# A lower bound for every wave function made of electron pairs in fixed orbitals: the out-of-plane π electrons of the molecule C#CC(O)=S with its C3–S bond stretched to 1.85 Å

The molecule C₃H₂OS (SMILES C#CC(O)=S, with its heavy atoms numbered from the left), with its C3–S bond stretched from 1.64 to 1.85 Å. Bond lengths in Å: C1–C2 1.20. We keep 6 electrons in 5 localized RHF/6-31G orbitals, and freeze the other 38. Filled in the mean field: 1 = p(O), 2 = π(C1–C2), 3 = π(C3–S). Empty: 4 = π*(C3–S), 5 = π*(C1–C2). Only h_pp and the Coulomb and exchange integrals are kept, as no others matter below.

H = Σ h_pq E_pq + ½ Σ (pq|rs) (E_pq E_rs − δ_qr E_ps), where E_pq = a†_p↑ a_q↑ + a†_p↓ a_q↓. It is defined by these rounded integrals, in units of 10 millihartree, with h_pq = h_qp and (pq|rs) = (qp|rs) = (rs|pq). Any others are zero.
h11 = −214, h22 = −171, h33 = −155, h44 = −164, h55 = −127
(11|11) = 70, (11|22) = 20, (11|33) = 21, (11|44) = 38, (11|55) = 19, (22|22) = 46, (22|33) = 19, (22|44) = 28, (22|55) = 47, (33|33) = 40, (33|44) = 32, (33|55) = 18, (44|44) = 48, (44|55) = 25, (55|55) = 51
(13|13) = 1, (14|14) = 7, (23|23) = 1, (24|24) = 3, (25|25) = 13, (34|34) = 7, (35|35) = 1, (45|45) = 1

Proved bounds are rounded outwards, the gaps between them come from the printed numbers, and a number after “at most” is rounded up. Means, estimates and other approximate numbers below are rounded one at a time, so a list of them can miss its exact total in the last digit, and one that shows as zero may just be small.

Let E be the lowest energy of 6 electrons among states in which each of these orbitals is either empty or doubly occupied (seniority zero). They include perfect pairing, the antisymmetrized geminal power and pair coupled cluster in these orbitals, so a lower bound on E limits the expectation value of H in any of those wave functions.

## Pairs as hard-core bosons

Let b_p = a_p↓ a_p↑ and N_p = b_p†b_p, which is 0 or 1. The b of different orbitals commute, and b_p b_p† = 1 − N_p. On these states
H = Σ_p (2 h_pp + (pp|pp)) N_p + Σ_{p<q} (4 (pp|qq) − 2 K_pq) N_p N_q + Σ_{p<q} K_pq (b_p†b_q + b_q†b_p),
with K_pq = (pq|pq). Count departures from the mean-field state Φ by x_i = 1 − N_i for its filled orbitals and x_a = N_a for its empty ones. Then the first two sums are
D = −688 + 196 x1 + 142 x2 + 114 x3 + 78 x4 + 105 x5 + 80 x1x2 + 82 x1x3 − 138 x1x4 − 76 x1x5 + 74 x2x3 − 106 x2x4 − 162 x2x5 − 114 x3x4 − 70 x3x5 + 98 x4x5

## A trial state

Moving a pair from i to a raises D by some Δ. If that were the only excitation, it would have the amplitude −t, with t = K/(Δ/2 + √(Δ²/4 + K²)), and would lower the energy by K t. These are the main ones.

| i → a | K | Δ | t | K t |
| --- | --- | --- | --- | --- |
| 1 → 4 | 7 | 136 | 0.051 | 0.36 |
| 2 → 4 | 3 | 114 | 0.026 | 0.08 |
| 2 → 5 | 13 | 85 | 0.1495 | 1.94 |
| 3 → 4 | 7 | 78 | 0.089 | 0.62 |
| 3 → 5 | 1 | 149 | 0.007 | 0.01 |

Tuning the amplitudes numerically for the lowest energy gives
ψ = exp(−0.05 b4†b1 − 0.02 b4†b2 − 0.15 b5†b2 − 0.09 b4†b3 − 0.01 b5†b3) Φ.
Summing exactly over its 9 configurations gives ⟨x⟩ ≈ (0.002, 0.022, 0.008, 0.011, 0.022). D has the mean −685.11 and the hops −5.86, both rounded up, so E ≤ −690.97.

## A nearly linear bound on D

The squares will need a positive multiple of each x, so first get rid of most of D's products. They are large, but they are nearly those of the square of the total charge. With y_i = −x_i and y_a = x_a, the sum Σ y is zero, so we may subtract (Σ λ_p y_p)(Σ y). That takes λ_p + λ_q from the coefficient of each y_p y_q, and λ_p from that of x_p, as x² = x. If every y_p y_q had the same coefficient, taking each λ to be half of it would remove them all. In general we tune the λ numerically for the best final bound, together with the bounds on the products that remain. That tuning allows the square of any combination of the b, or of the b†, and not only the simpler squares in the next section. Tuning the λ, with general squares and nothing rounded, reaches a lower bound of about −691.05 (computed, not proved). With
λ = (44, 36, 38, 70, 32),
D = −688 + 152 x1 + 106 x2 + 76 x3 + 8 x4 + 73 x5 − 24 x1x4 − 94 x2x5 − 6 x3x4 − 4 x4x5
Drop the positive products. Bound each negative one by its own x, using x_p (1 − x_q) ≥ 0:
−24 x1x4 ≥ −24 x1, −94 x2x5 ≥ −94 x5, −6 x3x4 ≥ −6 x3, −4 x4x5 ≥ −4 x4
That leaves
D ≥ −688 + 128 x1 + 106 x2 + 70 x3 + 4 x4 − 21 x5

## Squares that vanish to first order

To first order in its amplitudes, a state like ψ is annihilated by B_i = b_i† + Σ_a t_ia b_a† and by B_a = b_a + Σ_i t_ia b_i. Subtract Σ z_p B_p†B_p from H. That removes the hop between i and a exactly if t_ia = K_ia/(z_i + z_a). The squares of the B also contain z_p x_p + r_p (1 − x_p), where r_p = Σ_q z_q t_pq², which we round up, and the r are what lowers the bound. A hop c between two filled or two empty orbitals becomes a square when |c| (x_p + x_q) is added, so that is taken from the x too. The z should be as large as all this allows. Subtracting μ Σ y trades the filled orbitals' coefficients against the empty ones'. The numerically tuned value μ = −45 leaves room for
z = (82.2, 60.7, 23.8, 48.7, 24.6)
B1 = b1† + (7/130.9) b4†
B2 = b2† + (3/109.4) b4† + (13/85.3) b5†
B3 = b3† + (7/72.5) b4† + (1/48.4) b5†
B4 = b4 + (7/130.9) b1 + (3/109.4) b2 + (7/72.5) b3
B5 = b5 + (13/85.3) b2 + (1/48.4) b3

The squares' cross terms also change the hops between two filled or two empty orbitals, to c = K_pq − Σ_s z_s t_ps t_qs. The table below adds up their unrounded sizes for each orbital, and rounds up. The c are about
−0.07 for 1–2, 0.75 for 1–3, 0.79 for 2–3, 0.70 for 4–5

| orbital | coefficient of x, with μ | z | r | sizes of its leftover hops | what is left |
| --- | --- | --- | --- | --- | --- |
| 1 | 83 | 82.2 | 0.14 | 0.82 | 0.12 |
| 2 | 61 | 60.7 | 0.608 | 0.87 | 0.038 |
| 3 | 25 | 23.8 | 0.465 | 1.55 | 0.115 |
| 4 | 49 | 48.7 | 0.503 | 0.7 | 0.103 |
| 5 | 24 | 24.6 | 1.421 | 0.7 | 0.121 |

No leftover is negative. Hence E ≥ −688 − 0.14 − 0.608 − 0.465 − 0.503 − 1.421 = −691.137.

The lower bound is at most 0.17 below the upper bound. Evaluating each nonnegative part in ψ shows where that slack lies.

| part | slack |
| --- | --- |
| the squares for the filled orbitals | 0.01 |
| the squares for the empty orbitals | 0.01 |
| the squares for the leftover hops | 0.07 |
| the products that were dropped or bounded | 0.05 |
| the leftover terms in x, and rounding | 0.01 |
| rounding of the total and of the rows above | 0.02 |

## Putting the other hops to work

A hop K between two filled or two empty orbitals was paid for by the plain square of b_p + b_q or its adjoint, which doesn't vanish on ψ. Use the square of B_p + B_q instead. It pays for part of the main hops as well, and should win back up to about K Σ_s (t_ps + t_qs)².

| hop | K | estimated gain |
| --- | --- | --- |
| 1–3 | 1 | 0.02 |
| 2–3 | 1 | 0.05 |
| 4–5 | 1 | 0.05 |

Do this for 1–3, 2–3 and 4–5. So subtract Σ Z_pq B_p†B_q, where the matrix Z has z on its diagonal and these K off it, and is positive definite. The amplitudes must now solve Σ_j Z_ij t_ja + Σ_b t_ib Z_ba = K_ia, and r_p = Σ t_pq Z_qs t_sp. With μ = −45, take
z = (82.7, 61.3, 24.9, 49.1, 25)
B1 = b1† + 0.0524 b4† − 0.0006 b5†
B2 = b2† + 0.025 b4† + 0.1502 b5†
B3 = b3† + 0.0933 b4† + 0.0152 b5†
B4 = b4 + 0.0524 b1 + 0.025 b2 + 0.0933 b3
B5 = b5 − 0.0006 b1 + 0.1502 b2 + 0.0152 b3

The squares' cross terms also change the hops between two filled or two empty orbitals, to c = K_pq − Z_pq − Σ t_ps Z_su t_uq. The table below adds up their unrounded sizes for each orbital, and rounds up. The c are about
−0.07 for 1–2, −0.24 for 1–3, −0.19 for 2–3, −0.28 for 4–5

| orbital | coefficient of x, with μ | z | r | sizes of its leftover hops | what is left |
| --- | --- | --- | --- | --- | --- |
| 1 | 83 | 82.7 | 0.135 | 0.32 | 0.115 |
| 2 | 61 | 61.3 | 0.603 | 0.26 | 0.043 |
| 3 | 25 | 24.9 | 0.437 | 0.43 | 0.107 |
| 4 | 49 | 49.1 | 0.497 | 0.28 | 0.117 |
| 5 | 24 | 25 | 1.394 | 0.28 | 0.114 |

No leftover is negative. Rounding the amplitudes leaves hops between filled and empty orbitals whose sizes add up to at most 0.015. Hence E ≥ −688 − 0.135 − 0.603 − 0.437 − 0.497 − 1.394 − 0.015 = −691.081.

The lower bound is at most 0.12 below the upper bound. Evaluating each nonnegative part in ψ shows where that slack lies.

| part | slack |
| --- | --- |
| the squares for the filled orbitals | 0.01 |
| the squares for the empty orbitals | 0.01 |
| the squares for the leftover hops | 0.01 |
| the products that were dropped or bounded | 0.05 |
| the leftover terms in x, and rounding | 0.02 |
| rounding of the total and of the rows above | 0.02 |

## Testing a natural-orbital functional

Piris's functional PNOF7 prescribes the means of x_p x_q and b_p†b_q directly, without a wave function. Pair the orbitals as 2–5 and 3–4, and let φ_p = √(⟨x_p⟩(1 − ⟨x_p⟩)). The two orbitals of a pair are excited together, with ⟨b_i†b_a⟩ = −φ_i. Orbitals of different pairs are excited independently, and yet have ⟨b_p†b_q⟩ = −φ_p φ_q. With ⟨x⟩ = 0.024 and 0.01 for the pairs, which is near its minimum, and 0 for any other orbital, its energy is about −690.74. That is above the proved bound, so this test doesn't rule these means out.

## Result

So, rounding outwards, −691.09 ≤ E ≤ −690.97 is proved for this Hamiltonian. The window is 0.12 wide (about 1.2 millihartree), against the 2.97 by which the upper bound lies below the mean-field determinant. Diagonalizing in floating point gives E ≈ −690.98, which isn't part of the proof.

# The same method for the out-of-plane π electrons of the molecule C#CC(O)=S with its C3–S bond stretched to 2.20 Å

The molecule C₃H₂OS (SMILES C#CC(O)=S, with its heavy atoms numbered from the left), with its C3–S bond stretched from 1.64 to 2.20 Å. Bond lengths in Å: C1–C2 1.20. We keep 6 electrons in 5 localized RHF/6-31G orbitals, and freeze the other 38. Filled in the mean field: 1 = p(O), 2 = π(C1–C2), 3 = p(S). Empty: 4 = p(C3), 5 = π*(C1–C2). Only h_pp and the Coulomb and exchange integrals are kept, as no others matter below.

H = Σ h_pq E_pq + ½ Σ (pq|rs) (E_pq E_rs − δ_qr E_ps), where E_pq = a†_p↑ a_q↑ + a†_p↓ a_q↓. It is defined by these rounded integrals, in units of 10 millihartree, with h_pq = h_qp and (pq|rs) = (qp|rs) = (rs|pq). Any others are zero.
h11 = −208, h22 = −167, h33 = −143, h44 = −160, h55 = −123
(11|11) = 69, (11|22) = 21, (11|33) = 18, (11|44) = 40, (11|55) = 19, (22|22) = 46, (22|33) = 16, (22|44) = 29, (22|55) = 47, (33|33) = 43, (33|44) = 24, (33|55) = 15, (44|44) = 53, (44|55) = 26, (55|55) = 52
(12|12) = 1, (14|14) = 8, (24|24) = 4, (25|25) = 13, (34|34) = 3, (45|45) = 1

Let E be the lowest energy of 6 electrons among states in which each of these orbitals is either empty or doubly occupied (seniority zero).

## Pairs as hard-core bosons

On these states
H = Σ_p (2 h_pp + (pp|pp)) N_p + Σ_{p<q} (4 (pp|qq) − 2 K_pq) N_p N_q + Σ_{p<q} K_pq (b_p†b_q + b_q†b_p),
with K_pq = (pq|pq). Count departures from the mean-field state Φ by x_i = 1 − N_i for its filled orbitals and x_a = N_a for its empty ones. Then the first two sums are
D = −660 + 193 x1 + 142 x2 + 107 x3 + 75 x4 + 104 x5 + 82 x1x2 + 72 x1x3 − 144 x1x4 − 76 x1x5 + 64 x2x3 − 108 x2x4 − 162 x2x5 − 90 x3x4 − 60 x3x5 + 102 x4x5

## A trial state

| i → a | K | Δ | t | K t |
| --- | --- | --- | --- | --- |
| 1 → 4 | 8 | 124 | 0.064 | 0.51 |
| 2 → 4 | 4 | 109 | 0.037 | 0.15 |
| 2 → 5 | 13 | 84 | 0.1512 | 1.97 |
| 3 → 4 | 3 | 92 | 0.033 | 0.10 |

Tuning the amplitudes numerically for the lowest energy gives
ψ = exp(−0.06 b4†b1 − 0.03 b4†b2 − 0.15 b5†b2 − 0.03 b4†b3) Φ.
Summing exactly over its 7 configurations gives ⟨x⟩ ≈ (0.004, 0.023, 0.001, 0.005, 0.022). D has the mean −657.53 and the hops −5.16, both rounded up, so E ≤ −662.69.

## A nearly linear bound on D

With y_i = −x_i and y_a = x_a, the sum Σ y is zero, so we may subtract (Σ λ_p y_p)(Σ y). Tuning the λ, with general squares and nothing rounded, reaches a lower bound of about −662.71 (computed, not proved). With
λ = (40, 42, 24, 66, 36),
D = −660 + 153 x1 + 100 x2 + 83 x3 + 9 x4 + 68 x5 + 8 x1x3 − 38 x1x4 − 2 x2x3 − 84 x2x5
Drop the positive products. Bound each negative one by its own x, using x_p (1 − x_q) ≥ 0:
−38 x1x4 ≥ −38 x1, −2 x2x3 ≥ −2 x3, −84 x2x5 ≥ −84 x5
That leaves
D ≥ −660 + 115 x1 + 100 x2 + 81 x3 + 9 x4 − 16 x5

## Squares that vanish to first order

Subtract Σ z_p B_p†B_p from H. That removes the hop between i and a exactly if t_ia = K_ia/(z_i + z_a). The numerically tuned value μ = −48 leaves room for
z = (66.2, 51.8, 32.8, 56.6, 32.4)
B1 = b1† + (8/122.8) b4†
B2 = b2† + (4/108.4) b4† + (13/84.2) b5†
B3 = b3† + (3/89.4) b4†
B4 = b4 + (8/122.8) b1 + (4/108.4) b2 + (3/89.4) b3
B5 = b5 + (13/84.2) b2

The squares' cross terms also change the hops between two filled or two empty orbitals, to c = K_pq − Σ_s z_s t_ps t_qs. The table below adds up their unrounded sizes for each orbital, and rounds up. The c are about
0.86 for 1–2, −0.12 for 1–3, −0.07 for 2–3, 0.70 for 4–5

| orbital | coefficient of x, with μ | z | r | sizes of its leftover hops | what is left |
| --- | --- | --- | --- | --- | --- |
| 1 | 67 | 66.2 | 0.241 | 0.99 | 0.051 |
| 2 | 52 | 51.8 | 0.85 | 0.94 | 0.11 |
| 3 | 33 | 32.8 | 0.064 | 0.2 | 0.064 |
| 4 | 57 | 56.6 | 0.389 | 0.71 | 0.079 |
| 5 | 32 | 32.4 | 1.235 | 0.71 | 0.125 |

No leftover is negative. Hence E ≥ −660 − 0.241 − 0.85 − 0.064 − 0.389 − 1.235 = −662.779.

The lower bound is at most 0.09 below the upper bound.

| part | slack |
| --- | --- |
| the squares for the filled orbitals | 0.01 |
| the squares for the empty orbitals | 0.01 |
| the squares for the leftover hops | 0.05 |
| the products that were dropped or bounded | 0.00 |
| the leftover terms in x, and rounding | 0.01 |
| rounding of the total and of the rows above | 0.01 |

We also tried paying for the hops 1–2 and 4–5 with squares of B_p + B_q, for an estimated gain of up to 0.076. But the bound rose by only about 0.039, so we stay with the simpler proof.

## Testing a natural-orbital functional

Piris's functional PNOF7 prescribes the means of x_p x_q and b_p†b_q directly, without a wave function. Pair the orbitals as 1–4 and 2–5, and let φ_p = √(⟨x_p⟩(1 − ⟨x_p⟩)). With ⟨x⟩ = 0.005 and 0.024 for the pairs, which is near its minimum, and 0 for any other orbital, its energy is about −662.60. That is above the proved bound, so this test doesn't rule these means out.

## Result

So, rounding outwards, −662.78 ≤ E ≤ −662.69 is proved for this Hamiltonian. The window is 0.09 wide (about 0.90 millihartree), against the 2.69 by which the upper bound lies below the mean-field determinant. Diagonalizing in floating point gives E ≈ −662.70, which isn't part of the proof.

# The same method for the out-of-plane π electrons of the molecule C#CC(O)=S with its C3–S bond stretched to 3.65 Å

The molecule C₃H₂OS (SMILES C#CC(O)=S, with its heavy atoms numbered from the left), with its C3–S bond stretched from 1.64 to 3.65 Å. Bond lengths in Å: C1–C2 1.20. We keep 6 electrons in 5 localized RHF/6-31G orbitals, and freeze the other 38. Filled in the mean field: 1 = p(O), 2 = π(C1–C2), 3 = p(S). Empty: 4 = p(C3), 5 = π*(C1–C2). Only h_pp and the Coulomb and exchange integrals are kept, as no others matter below.

H = Σ h_pq E_pq + ½ Σ (pq|rs) (E_pq E_rs − δ_qr E_ps), where E_pq = a†_p↑ a_q↑ + a†_p↓ a_q↓. It is defined by these rounded integrals, in units of 10 millihartree, with h_pq = h_qp and (pq|rs) = (qp|rs) = (rs|pq). Any others are zero.
h11 = −192, h22 = −154, h33 = −130, h44 = −138, h55 = −111
(11|11) = 68, (11|22) = 21, (11|33) = 12, (11|44) = 41, (11|55) = 19, (22|22) = 46, (22|33) = 11, (22|44) = 29, (22|55) = 47, (33|33) = 47, (33|44) = 14, (33|55) = 10, (44|44) = 56, (44|55) = 26, (55|55) = 52
(14|14) = 8, (24|24) = 4, (25|25) = 13, (45|45) = 1

Let E be the lowest energy of 6 electrons among states in which each of these orbitals is either empty or doubly occupied (seniority zero).

## Pairs as hard-core bosons

On these states
H = Σ_p (2 h_pp + (pp|pp)) N_p + Σ_{p<q} (4 (pp|qq) − 2 K_pq) N_p N_q + Σ_{p<q} K_pq (b_p†b_q + b_q†b_p),
with K_pq = (pq|pq). Count departures from the mean-field state Φ by x_i = 1 − N_i for its filled orbitals and x_a = N_a for its empty ones. Then the first two sums are
D = −615 + 184 x1 + 134 x2 + 121 x3 + 92 x4 + 108 x5 + 84 x1x2 + 48 x1x3 − 148 x1x4 − 76 x1x5 + 44 x2x3 − 108 x2x4 − 162 x2x5 − 56 x3x4 − 40 x3x5 + 102 x4x5

## A trial state

| i → a | K | Δ | t | K t |
| --- | --- | --- | --- | --- |
| 1 → 4 | 8 | 128 | 0.062 | 0.50 |
| 2 → 4 | 4 | 118 | 0.034 | 0.14 |
| 2 → 5 | 13 | 80 | 0.1584 | 2.06 |

Tuning the amplitudes numerically for the lowest energy gives
ψ = exp(−0.06 b4†b1 − 0.03 b4†b2 − 0.16 b5†b2) Φ.
Summing exactly over its 5 configurations gives ⟨x⟩ ≈ (0.004, 0.026, 0.000, 0.004, 0.025). D has the mean −612.44 and the hops −5.23, both rounded up, so E ≤ −617.67.

## A nearly linear bound on D

With y_i = −x_i and y_a = x_a, the sum Σ y is zero, so we may subtract (Σ λ_p y_p)(Σ y). Tuning the λ, with general squares and nothing rounded, reaches a lower bound of about −617.68 (computed, not proved). With
λ = (39, 45, 0, 63, 39),
D = −615 + 145 x1 + 89 x2 + 121 x3 + 29 x4 + 69 x5 + 9 x1x3 − 46 x1x4 + 2 x1x5 − x2x3 − 78 x2x5 + 7 x3x4 − x3x5
Drop the positive products. Bound each negative one by its own x, using x_p (1 − x_q) ≥ 0:
−46 x1x4 ≥ −46 x1, −x2x3 ≥ −x3, −78 x2x5 ≥ −78 x5, −x3x5 ≥ −x3
That leaves
D ≥ −615 + 99 x1 + 89 x2 + 119 x3 + 29 x4 − 9 x5

## Squares that vanish to first order

Subtract Σ z_p B_p†B_p from H. That removes the hop between i and a exactly if t_ia = K_ia/(z_i + z_a). The numerically tuned value μ = −49 leaves room for
z = (50.1, 40.9, 69.9, 77.4, 40.2)
B1 = b1† + (8/127.5) b4†
B2 = b2† + (4/118.3) b4† + (13/81.1) b5†
B3 = b3†
B4 = b4 + (8/127.5) b1 + (4/118.3) b2
B5 = b5 + (13/81.1) b2

The squares' cross terms also change the hops between two filled or two empty orbitals, to c = K_pq − Σ_s z_s t_ps t_qs. The table below adds up their unrounded sizes for each orbital, and rounds up. The c are about
−0.16 for 1–2, 0.00 for 1–3, 0.00 for 2–3, 0.78 for 4–5

| orbital | coefficient of x, with μ | z | r | sizes of its leftover hops | what is left |
| --- | --- | --- | --- | --- | --- |
| 1 | 50 | 50.1 | 0.305 | 0.17 | 0.035 |
| 2 | 40 | 40.9 | 1.122 | 0.17 | 0.052 |
| 3 | 70 | 69.9 | 0 | 0 | 0.1 |
| 4 | 78 | 77.4 | 0.245 | 0.78 | 0.065 |
| 5 | 40 | 40.2 | 1.051 | 0.78 | 0.071 |

No leftover is negative. Hence E ≥ −615 − 0.305 − 1.122 − 0.245 − 1.051 = −617.723.

The lower bound is at most 0.06 below the upper bound.

| part | slack |
| --- | --- |
| the squares for the filled orbitals | 0.01 |
| the squares for the empty orbitals | 0.00 |
| the squares for the leftover hops | 0.03 |
| the products that were dropped or bounded | 0.00 |
| the leftover terms in x, and rounding | 0.01 |
| rounding of the total and of the rows above | 0.01 |

We also tried paying for the hop 4–5 with the square of B4 + B5, for an estimated gain of up to 0.042. But the bound rose by only about 0.017, so we stay with the simpler proof.

## Testing a natural-orbital functional

Piris's functional PNOF7 prescribes the means of x_p x_q and b_p†b_q directly, without a wave function. Pair the orbitals as 1–4 and 2–5, and let φ_p = √(⟨x_p⟩(1 − ⟨x_p⟩)). With ⟨x⟩ = 0.005 and 0.026 for the pairs, which is near its minimum, and 0 for any other orbital, its energy is about −617.66. That is above the proved bound, so this test doesn't rule these means out.

## Result

So, rounding outwards, −617.73 ≤ E ≤ −617.67 is proved for this Hamiltonian. The window is 0.06 wide (about 0.60 millihartree), against the 2.67 by which the upper bound lies below the mean-field determinant. Diagonalizing in floating point gives E ≈ −617.68, which isn't part of the proof.